Ground-state bootstrap of an anharmonic well in a magnetic field

A spinless particle of unit mass and charge moves in ℝ², with ħ = 1, in a uniform field B = 0.5 across the plane. H = ½(p − A)² + V, with A = ½B(−y, x) and
  V = 0.5(x² + y²) + 0.25(x² + y²)² − 0.5x²y² + 0.5(x² + y²)³ − 0.5(x³ − 3xy²).
Bound the ground energy E₀ on both sides.

Bounds, including those on V and trial energies, are rounded outwards (lower ones down, upper ones up). Widths and growth factors come from the printed numbers, and keep two significant digits.

Expanded,
  H = 0.5p_x² + 0.5p_y² − 0.25xp_y + 0.25yp_x + 0.5x⁶ + 1.5x⁴y² + 1.5x²y⁴ + 0.5y⁶ + 0.25x⁴ + 0.25y⁴ − 0.5x³ + 1.5xy² + 0.53125x² + 0.53125y².
Means are averaged over the symmetry y → −y with complex conjugation. The equations of motion are
  i[H, x] = p_x + 0.25y
  i[H, y] = p_y − 0.25x
  i[H, p_x] = 0.25p_y − 3x⁵ − 6x³y² − 3xy⁴ − x³ + 1.5x² − 1.5y² − 1.0625x
  i[H, p_y] = −0.25p_x − 3x⁴y − 6x²y³ − 3y⁵ − y³ − 3xy − 1.0625y
and stationarity gives
  O = y: ⟨p_y⟩ − 0.25⟨x⟩ = 0
  O = p_x: (4⟨p_y⟩ − 48⟨x⁵⟩ − 96⟨x³y²⟩ − 48⟨xy⁴⟩ − 16⟨x³⟩ + 24⟨x²⟩ − 24⟨y²⟩ − 17⟨x⟩)/16 = 0
  O = xy: ⟨xp_y⟩ + ⟨yp_x⟩ − 0.25⟨x²⟩ + 0.25⟨y²⟩ = 0
  O = xp_x: (16⟨p_x²⟩ + 4⟨xp_y⟩ + 4⟨yp_x⟩ − 48⟨x⁶⟩ − 96⟨x⁴y²⟩ − 48⟨x²y⁴⟩ − 16⟨x⁴⟩ + 24⟨x³⟩ − 24⟨xy²⟩ − 17⟨x²⟩)/16 = 0
  O = yp_y: (16⟨p_y²⟩ − 4⟨xp_y⟩ − 4⟨yp_x⟩ − 48⟨x⁴y²⟩ − 96⟨x²y⁴⟩ − 48⟨y⁶⟩ − 16⟨y⁴⟩ − 48⟨xy²⟩ − 17⟨y²⟩)/16 = 0
No operator lowers the ground energy, so ⟨O†[H, O]⟩ ≥ 0:
  O = x − iy: −⟨xp_y⟩ + ⟨yp_x⟩ + 0.25⟨x²⟩ + 0.25⟨y²⟩ + 1 ≥ 0
  O = p_x + ip_y: (−4⟨p_x²⟩ − 4⟨p_y²⟩ + 48⟨x⁵p_y⟩ − 48⟨x⁴yp_x⟩ + 96⟨x³y²p_y⟩ − 96⟨x²y³p_x⟩ + 48⟨xy⁴p_y⟩ − 48⟨y⁵p_x⟩ + 16⟨x³p_y⟩ − 16⟨y³p_x⟩ − 24⟨x²p_y⟩ − 48⟨xyp_x⟩ + 24⟨y²p_y⟩ + 17⟨xp_y⟩ − 17⟨yp_x⟩ + 144⟨x⁴⟩ + 288⟨x²y²⟩ + 144⟨y⁴⟩ + 24⟨x²⟩ + 24⟨y²⟩ + 17)/16 ≥ 0
  O = p_x − ip_y: (4⟨p_x²⟩ + 4⟨p_y²⟩ − 48⟨x⁵p_y⟩ + 48⟨x⁴yp_x⟩ − 96⟨x³y²p_y⟩ + 96⟨x²y³p_x⟩ − 48⟨xy⁴p_y⟩ + 48⟨y⁵p_x⟩ − 16⟨x³p_y⟩ + 16⟨y³p_x⟩ + 24⟨x²p_y⟩ + 48⟨xyp_x⟩ − 24⟨y²p_y⟩ − 17⟨xp_y⟩ + 17⟨yp_x⟩ + 144⟨x⁴⟩ + 288⟨x²y²⟩ + 144⟨y⁴⟩ + 24⟨x²⟩ + 24⟨y²⟩ + 17)/16 ≥ 0
  O = p_x − ix: (−32⟨p_x²⟩ + 8⟨xp_y⟩ − 8⟨yp_x⟩ − 96⟨x⁶⟩ − 192⟨x⁴y²⟩ − 96⟨x²y⁴⟩ + 208⟨x⁴⟩ + 288⟨x²y²⟩ + 48⟨y⁴⟩ + 48⟨x³⟩ − 48⟨xy²⟩ + 14⟨x²⟩ − 48⟨x⟩ + 33)/32 ≥ 0
  O = p_y − iy: (−32⟨p_y²⟩ + 8⟨xp_y⟩ − 8⟨yp_x⟩ − 96⟨x⁴y²⟩ − 192⟨x²y⁴⟩ − 96⟨y⁶⟩ + 48⟨x⁴⟩ + 288⟨x²y²⟩ + 208⟨y⁴⟩ − 96⟨xy²⟩ + 14⟨y²⟩ + 48⟨x⟩ + 33)/32 ≥ 0
Products of x and p are Weyl-ordered.

The lowest Landau level and V ≥ −0.001, which a sum of squares proves, give E₀ ≥ 0.249.

By themselves, squares O†O with O above weight 3 add nothing, since their leading terms can't cancel. They count in the rows that impose both ⟨O†O⟩ ≥ 0 and ⟨O†[H, O]⟩ ≥ 0. The weights are 1 for x and y and 3 for each momentum. The table has the least and greatest ⟨H⟩ that the constraints allow, for all O up to a weight, from exactly checked semidefinite duals. The width between them is relative to E₀ − min V ≈ 1.65.

constraints | free moments | lower | upper | width | seconds
squares only | 27 | 1.585 | none | — | 0.02
both, weight 3 | 27 | 1.585 | 2.10 | 0.31 | 0.07
both, weight 4 | 48 | 1.626 | 1.661 | 0.021 | 0.2
both, weight 5 | 76 | 1.64515 | 1.6472 | 0.0012 | 0.8
both, weight 6 | 106 | 1.646042 | 1.646108 | 4.0×10⁻⁵ | 3
both, weight 7 | 148 | 1.64606609 | 1.64606617 | 4.8×10⁻⁸ | 11

A trial state with 46 oscillator states a mode gives E₀ ≤ 1.64606613. With constraints left out at weight 5, each bound's distance from the opposite end of the best interval, [1.64606609, 1.64606613], grows by the factor in brackets:

restriction | lower | upper
momenta appear in no product | 1.6396 (×7.1) | 2.01 (×320)
no O above weight 3 mixes variables | 1.628 (×20) | 1.76 (×100)
⟨O†[H, O]⟩ ≥ 0 only to weight 4, stationarity kept | 1.6450 (×1.2) | 1.6551 (×8.0)
⟨O†O⟩ only to weight 4 | 1.629 (×19) | 1.661 (×13)

With ⟨H⟩ at most the trial state's energy, the constraints bound other means, beside uncertified values.

mean of | certified at weight 5 | an optimum with squares only
L = xp_y − yp_x | [0.00037, 0.00111] | 0.0030
x² + y² | [0.4714, 0.4732] | 0.49
x | [−0.0022, −0.0003] | −0.0033
x² − y² | [−0.0009, 0.0006] | −0.00018
(x² + y²)² | [0.4041, 0.4060] | 0.46

The trial states (x + iy)ᵐ exp(−(x² + y²)/4v) have energies
  m = 0: 0.25/v + 1.0625v + 1.5v² + 24v³ ≤ 1.699 at v = 0.22
  m = 1: 0.5/v − 0.25 + 2.125v + 4.5v² + 96v³ ≤ 3.607 at v = 0.19
At B = 0, weight 5 and a trial state put the ground energy in [1.63039, 1.63138], so the diamagnetic shift is in [0.014686, 0.015677]. In other fields, at weight 5:

B | E₀ | ⟨xp_y − yp_x⟩
0.25 | [1.6340, 1.6362] | [−0.0001, 0.0008]
0.75 | [1.6634, 1.6655] | [0.0006, 0.0016]
1 | [1.6889, 1.6909] | [0.0010, 0.0020]